Four spin-½ fermions in a tilted box with a barrier, in one dimension

Four spin-½ fermions (ħ = m = 1) move in the continuum between hard walls at x = ±4, in the potential v(x) = 0.5x + 4χ[−0.25, 0.25], where χ is 1 on its interval and 0 elsewhere. They have the Rydberg-dressed repulsion w(r) = 2/[1 + (r/2)⁶]. E is the lowest singlet, and E′ the lowest triplet.

Bounds, including those on one-particle levels, are rounded outwards (lower ones down, upper ones up). Gaps come from the printed numbers.

The lowest one-particle levels are:
orbital | free wavenumber | energy to first order in v | certified at least
1 | (1/8)π | 0.077 + 0.498 | −0.825
2 | (1/4)π | 0.308 + 0.006 | 0.223
3 | (3/8)π | 0.694 + 0.486 | 1.090
4 | (1/2)π | 1.234 + 0.025 | 1.642
5 | (5/8)π | 1.928 + 0.462 | 2.191
Dropping w gives E ≥ −2 × 0.825 + 2 × 0.223 = −1.204.

A preliminary trial state gives E ≤ 4.58. Bazley's inequality w ≥ P[P(w + c)⁻¹P]⁻¹P − c holds for any projection P and shift c > 0. If P keeps the orbital products with energy under the cutoff 4.58 + 6c, all others stay at or above 4.58, and a finite matrix gives the bound. Projected singly, the pairs in the orbitals (1,1,2,2), even or odd under exchange, would trade means for harmonic means:
pair | number | ⟨w⟩ | 1/⟨1/(w + 0.3)⟩ − 0.3
(1,1) even | 1 | 1.890 | 1.808
(1,2) odd | 3 | 1.637 − 0.180 ≈ 1.457 | 1.151
(1,2) even | 1 | 1.637 + 0.180 ≈ 1.817 | 1.613
(2,2) even | 1 | 1.558 | 1.179
First order is about −1.204 + 1.890 + 3 × 1.457 + 1.817 + 1.558 ≈ 8.432. The cutoff 6.38 keeps 102 singlets and gives 4.541. The best trial state's main configurations in the first eight orbitals have these uncertified weights.
orbitals | energy | in that matrix's lowest state | in the best trial state
(1,1,3,3) | −2 × 0.825 + 2 × 1.090 = 0.530 | 0.5754 | 0.5935
(1,1,2,3) | −2 × 0.825 + 0.223 + 1.090 = −0.337 | 0.1933 | 0.1829
(1,1,3,5) | −2 × 0.825 + 1.090 + 2.191 = 1.631 | 0.0485 | 0.0473
(1,1,2,5) | −2 × 0.825 + 0.223 + 2.191 = 0.764 | 0.0358 | 0.0336
(1,2,3,3) | −0.825 + 0.223 + 2 × 1.090 = 1.578 | 0.0309 | 0.0324
(1,1,3,4) | −2 × 0.825 + 1.090 + 1.642 = 1.082 | 0.0302 | 0.0324
(1,1,2,4) | −2 × 0.825 + 0.223 + 1.642 = 0.215 | 0.0222 | 0.0207
all others | – | 0.0637 | 0.0572

Rayleigh–Ritz gives upper bounds, and gaps are relative to w's effect, 5.77.
c | cutoff | states | lower | upper | gap | time
0.3 | 6.38 | 102 | 4.541 | 4.568 | 0.47% | 0.11 s
1 | 10.58 | 309 | 4.5600 | 4.5633 | 0.057% | 0.21 s
2 | 16.58 | 837 | 4.56212 | 4.56286 | 0.013% | 0.81 s
At the fixed cutoff 10.58, c = 0.05 gives 4.5547, c = 0.5 gives 4.5588, c = 1 gives 4.5600 and c = 1.1 gives only the omitted states' 10.58 − 6 × 1.1 = 3.98. Altogether 4.56212 ≤ E ≤ 4.56286.

The same method encloses the other states.
state | bound without w | main orbitals and weight | lower | upper | minus E
lowest triplet | −0.337 | (1,1,2,3), 50% | 4.7745 | 4.7757 | [0.21164, 0.21358]
lowest quintet | 2.130 | (1,2,3,5), 70% | 6.23691 | 6.23715 | [1.67405, 1.67503]
The ratio of the quintet's excitation energy to the triplet's lies in [7.838, 7.915].

Other repulsions give:
w | E | E′ − E
0.2/[1 + (r/2)⁶] | [−0.25310, −0.25292] | [0.49610, 0.49645]
0.5/[1 + (r/2)⁶] | [0.99999, 1.00032] | [0.07722, 0.07779]
1/[1 + (r/2)⁶] | [2.35731, 2.35782] | [0.04458, 0.04629]
3/[1 + (r/2)⁶] | [6.4544, 6.4590] | [0.2144, 0.2250]